Barta's bound for the XXZ model on a 14-site fragment of the square lattice

For 14 spins 1/2, H = Σ (SᵢˣSⱼˣ + SᵢʸSⱼʸ + 2 SᵢᶻSⱼᶻ) over 17 bonds: 1–2, 2–5, 3–4, 3–6, 4–5, 4–7, 5–8, 6–7, 7–8, 7–10, 8–9, 8–11, 9–12, 10–11, 10–13, 11–12, 13–14. Bound the lowest energy E with total Sᶻ = 0, and the step from E to the lowest energy with Sᶻ = 1.

Bounds are rounded outwards (lower ones down, upper ones up) unless marked “about”, and the stars' minima are rounded down. Errors and the step's range come from the printed bounds.

Rotating the sublattice {1,3,5,7,9,11,13} by π about z (Marshall) makes every exchange element −1/2, so E ≥ min Hψ/ψ for any ψ > 0 on the 3432 configurations with 7 spins down. If a counts antiparallel bonds, ψ = 1 has Hψ/ψ = 8.5 − 1.5a. As a is at most 17 and averages 17×2×7×7/(14×13) = 119/13, −17 ≤ E ≤ −5.230.

Take ψ = tᵃ with t = 1.45. Exchanging an antiparallel bond's spins adds −½t^(the change in a) to the diagonal energy. The worst configuration at each a:
a | configurations | down spins of the worst | Hψ/ψ
17 | 2 | {1,3,5,7,9,11,13} | −8.5 − ½(2t⁻¹ + 2t⁻² + 4t⁻³ + 4t⁻⁴ + 4t⁻⁵ + t⁻⁶) ≥ −11.140
16 | 4 | {2,3,5,7,9,11,13} | −7.5 − ½(t + t⁻¹ + 3t⁻² + 4t⁻³ + 3t⁻⁴ + 3t⁻⁵ + t⁻⁶) ≥ −10.567
15 | 8 | {1,5,6,7,9,11,13} | −6.5 − ½(t² + 3t⁻¹ + 2t⁻² + 4t⁻³ + 3t⁻⁴ + 2t⁻⁵) ≥ −10.213
14 | 40 | {1,4,5,6,9,11,13} | −5.5 − ½(t + 1 + 6t⁻¹ + 4t⁻² + 2t⁻³) ≥ −10.074
13 | 118 | {1,3,5,7,8,11,13} | −4.5 − ½(t⁴ + t + 3t⁻¹ + 4t⁻² + 4t⁻³) ≥ −10.078
12 | 212 | {1,3,5,7,8,9,13} | −3.5 − ½(t⁵ + t² + 5t⁻¹ + 3t⁻² + 2t⁻³) ≥ −10.522
11 | 396 | {1,3,5,8,9,11,13} | −2.5 − ½(t⁶ + 4 + 6t⁻¹) ≥ −11.217
10 | 652 | {2,3,5,8,9,11,13} | −1.5 − ½(t⁶ + t² + t + 3 + 4t⁻¹) ≥ −10.803
9 | 742 | {1,4,6,7,10,12,13} | −0.5 − ½(t⁶ + 2t² + 2t + 2 + 2t⁻¹) ≥ −10.390
8 | 576 | {2,3,4,5,9,12,13} | 0.5 − ½(t⁵ + 2t³ + 2t² + 2t + t⁻¹) ≥ −9.651
7 | 400 | {1,6…11} | 1.5 − ½(2t⁵ + t³ + t² + 2t + 1) ≥ −9.436
6 | 204 | {2,4,5,7,8,10,11} | 2.5 − ½(2t⁴ + 3t³ + t) ≥ −7.219
5 | 66 | {1,3,4,6,7,10,13} | 3.5 − ½(t⁶ + 2t⁴ + 2t) ≥ −7.018
4 | 8 | {3…9} | 4.5 − ½(2t⁵ + t³ + t²) ≥ −4.486
3 | 4 | {1,2,5,8,9,11,12} | 5.5 − ½(t⁶ + 2t⁴) ≥ −3.568
So E ≥ −11.217. Raising t worsens the row a = 11, and lowering it a = 17. Numerically, those values of a hold 2.9% and 48% of the true state's weight.

For comparison, a star of d bonds with Sᶻ = m has its lowest level at −Δ/4 − ½√((d+1)²/4 + (Δ² − 1)m²) if |m| ≤ (d − 1)/2, where Δ = 2 is the zz coupling. Its polarized states, at Δd/4, lie higher. H is the sum of the stars of 1, 2, 3 and 4 bonds around {1,3,5,7,9,11,13}, with the minima −0.5 − 2/4, −0.5 − ½√(1.5² + 3×0.5²), −0.5 − ½√(2² + 3×1²) and −0.5 − ½√(2.5² + 3×1.5²), so E ≥ −1 − 3×1.367 − 2×1.823 − 2.303 = −11.05.

The eigenvector certifies −10.01698 ≤ E ≤ −10.01697. Barta's and Rayleigh's bounds, each optimized, with parameters counted after symmetry and errors relative to that upper end:
  tᵃ (1 parameter): −11.157 (11%) and −9.465 (5.5%)
  a factor per bond (9 parameters): −10.668 (6.5%) and −9.713 (3.0%)
  + pairs at distance 2 (20 parameters, 0.2 s): −10.445 (4.3%) and −9.857 (1.6%)
  + all pairs (42 parameters, 0.5 s): −10.205 (1.9%) and −9.984 (0.33%)
Rayleigh's best t is about 2.109, and at its unrounded value Barta's bound is about −62.4.

With 6 spins down, such functions give [−9.293, −9.005]. So by them alone the step lies between −9.293 + 9.984 = 0.691 and −9.005 + 10.205 = 1.2. That sector's eigenvector certifies [−9.04565, −9.04564], and the two eigenvectors narrow the difference to [0.97132, 0.97134].